A two-dimensional donor in a magnetic field: moment bounds

In effective atomic units H = ½(p + A)² − 1/r in the continuum plane, with A_φ = 2r and no spin. Enclose E, the lowest level that goes as e^(imφ) with m = −2.

Bounds are rounded outwards (lower ones down, upper ones up). Gaps and percentages come from the printed numbers.

The radial potential is 2/r² − 1/r − 4 + 2r². Without the charge, the lowest radial function is g = r² exp(−r²), at 2. Write E = 2 − b. Then b > 0, and dropping the r² term gives b ≤ 6.08.

The true radial function ψ is positive, so μⱼ = ∫rʲgψ dr are moments of a positive measure. Testing the equation against rʲg gives (b + 2j)μⱼ₊₁ = μⱼ + ½j(j + 4)μⱼ₋₁. From μ₀ = 1,
  μ₁ = 1/b
  μ₂ = (μ₁ + (5/2)μ₀)/(b + 2) = (2 + 5b)/[2b(2 + b)]
  μ₃ = (μ₂ + 6μ₁)/(b + 4) = (26 + 17b)/[2b(2 + b)(4 + b)]
  μ₄ = (μ₃ + (21/2)μ₂)/(b + 6) = (220 + 496b + 105b²)/[4b(2 + b)(4 + b)(6 + b)]
  μ₅ = (μ₄ + 16μ₃)/(b + 8) = (5212 + 4592b + 649b²)/[4b(2 + b)(4 + b)(6 + b)(8 + b)]
  μ₆ = (μ₅ + (45/2)μ₄)/(b + 10) = (89624 + 197644b + 61418b² + 4725b³)/[8b(2 + b)(4 + b)(6 + b)(8 + b)(10 + b)]

So every Hankel determinant of the moments is positive. Each is cleared of positive factors here, and solved within the interval left so far.
  μ₀μ₂ − μ₁²: −4 + 5b² > 0, so b ≥ 0.89442.
  μ₁μ₃ − μ₂²: 88 + 36b − 86b² − 25b³ > 0, so b ≤ 1.0590.
  3×3, from μ₀ to μ₄: 544 − 752b − 2512b² + 24b³ + 1986b⁴ + 873b⁵ + 100b⁶ > 0, so b ≥ 0.95909.
  3×3, from μ₁ to μ₅: 544832 + 937600b + 90384b² − 760736b³ − 688596b⁴ − 250440b⁵ − 40285b⁶ − 2350b⁷ > 0, so b ≤ 0.96690.
  4×4, from μ₀ to μ₆: 396583936 + 1254626304b + 516356864b² − 2080861696b³ − 2565153664b⁴ − 259336320b⁵ + 1290693088b⁶ + 1045553408b⁷ + 397288852b⁸ + 86095764b⁹ + 10852503b¹⁰ + 739350b¹¹ + 21000b¹² > 0, so b ≥ 0.96300.

To illustrate, take b a little off the final result. At b = 0.95, μ₁ to μ₄ are 1.052632, 1.204282, 1.519206 and 2.038010, and the matrix from μ₀ has pivots 1.00, 0.0962 and −0.070. At b = 0.97, μ₁ to μ₅ are 1.03093, 1.18886, 1.48379, 2.00385 and 2.87006, and the matrix from μ₁ has pivots 1.03, 0.113 and −0.025. So both are excluded.

Exact root isolation continues this, with abs(b) taken at the last upper bound:
last moment | degree in b | b ≥ | b ≤ | gap/abs(b) | seconds
μ₂ | 2 | 0.8 | 6.1 | 5.5 | <0.001
μ₃ | 3 | 0.89 | 1.06 | 0.18 | 0.002
μ₄ | 6 | 0.959 | 1.059 | 0.10 | 0.003
μ₅ | 7 | 0.9590 | 0.9669 | 0.0082 | 0.002
μ₆ | 12 | 0.9630 | 0.9669 | 0.0040 | 0.006
μ₇ | 14 | 0.96300 | 0.96345 | 4.7e-4 | 0.007
μ₈ | 20 | 0.96324 | 0.96345 | 2.2e-4 | 0.01
μ₉ | 22 | 0.963243 | 0.963271 | 2.9e-5 | 0.02
μ₁₀ | 30 | 0.963258 | 0.963271 | 1.3e-5 | 0.04
μ₁₁ | 33 | 0.9632589 | 0.9632608 | 2.0e-6 | 0.04
μ₁₂ | 42 | 0.96326004 | 0.96326078 | 7.7e-7 | 0.09
So 1.03673922 ≤ E ≤ 1.03673996. First-order theory gives b ≈ √2·Γ(5/2)/Γ(3) ≈ 0.9400, which understates the binding by 2.4%.